Barta's bound for the Heisenberg model on a 14-site fragment of the honeycomb lattice

For 14 spins 1/2, H = Σ Sᵢ·Sⱼ over 14 bonds: 1–2, 2–3, 3–4, 4–5, 5–6, 5–7, 6–8, 7–9, 8–10, 9–10, 9–12, 11–12, 11–14, 13–14. Bound the lowest energy E with total Sᶻ = 0, and the step from E to the lowest energy with Sᶻ = 1.

Bounds are rounded outwards (lower ones down, upper ones up) unless marked “about”. Errors and the step's range come from the printed bounds.

Rotating the sublattice {1,3,5,8,9,11,13} by π about z (Marshall) makes every exchange element −1/2, so E ≥ min Hψ/ψ for any ψ > 0 on the 3432 configurations with 7 spins down. By Lieb–Mattis the ground state has spin (7 − 7)/2 = 0, so E is its energy. If a counts antiparallel bonds, ψ = 1 has Hψ/ψ = 3.5 − a. As a is at most 14 and averages 14×2×7×7/(14×13) = 98/13, −10.5 ≤ E ≤ −4.038.

Take ψ = tᵃ with t = 1.39. Exchanging an antiparallel bond's spins adds −½t^(the change in a) to the diagonal energy. The worst configuration at each a:
a | configurations | down spins of the worst | Hψ/ψ
14 | 2 | {1,3,5,8,9,11,13} | −3.5 − ½(2t⁻¹ + 6t⁻² + 6t⁻³) ≥ −6.890
13 | 8 | {2,4,5,8,9,11,13} | −3 − ½(1 + 4t⁻¹ + 5t⁻² + 3t⁻³) ≥ −6.792
12 | 28 | {1,4,5,8,9,11,13} | −2.5 − ½(t² + t + 3t⁻¹ + 4t⁻² + 3t⁻³) ≥ −6.834
11 | 140 | {1,3,5,7,8,11,13} | −2 − ½(t³ + 2 + 4t⁻¹ + 4t⁻²) ≥ −6.817
10 | 326 | {2,3,7,8,9,11,13} | −1.5 − ½(t³ + t² + t + 1 + 3t⁻¹ + 3t⁻²) ≥ −6.860
9 | 532 | {1,4,5,7,10,11,13} | −1 − ½(t³ + t² + 2t + 2 + 2t⁻¹ + t⁻²) ≥ −6.678
8 | 710 | {2,3,6,7,9,12,13} | −0.5 − ½(t³ + 2t² + 3t + 1 + t⁻¹) ≥ −6.720
7 | 688 | {2,5,6,7,9,12,13} | −½(2t³ + 2t² + t + 1 + t⁻¹) ≥ −6.173
6 | 536 | {1,4,5,6,8,11,12} | 0.5 − ½(2t³ + 3t² + t) ≥ −5.779
5 | 292 | {1,2,5,6,7,9,12} | 1 − ½(2t³ + 3t²) ≥ −4.584
4 | 142 | {1,2,3,7,8,9,10} | 1.5 − ½(2t³ + 2t²) ≥ −3.118
3 | 20 | {2…6,8,10} | 2 − ½(2t³ + t) ≥ −1.381
2 | 8 | {1…7} | 2.5 − ½(t³ + t²) ≥ 0.191
So E ≥ −6.890. Raising t worsens the row a = 10, and lowering it a = 14. Numerically, those values of a hold 19% and 8.3% of the true state's weight.

For comparison, H is the sum of the stars of 1, 2 and 3 bonds around {1,3,5,8,9,11,13}, with the minima −(1 + 2)/4, −(2 + 2)/4 and −(3 + 2)/4, so E ≥ −2×0.75 − 3×1 − 2×1.25 = −7.

The eigenvector certifies −6.27549 ≤ E ≤ −6.27548. Barta's and Rayleigh's bounds, each optimized, with parameters counted after symmetry and errors relative to that upper end:
  tᵃ (1 parameter): −6.871 (9.5%) and −5.880 (6.3%)
  a factor per bond (7 parameters): −6.650 (6.0%) and −6.087 (3.0%)
  + pairs at distance 2 (16 parameters, 0.1 s): −6.615 (5.4%) and −6.166 (1.7%)
  + all pairs (41 parameters, 0.6 s): −6.387 (1.8%) and −6.2715 (0.063%)
Rayleigh's best t is about 1.713, and at its unrounded value Barta's bound is about −9.8.

With 6 spins down, such functions give [−6.03, −5.855]. So by them alone the singlet–triplet gap lies between −6.03 + 6.2715 = 0.2415 and −5.855 + 6.387 = 0.532. That sector's eigenvector certifies [−5.86942, −5.86941], and the two eigenvectors narrow the difference to [0.40606, 0.40608].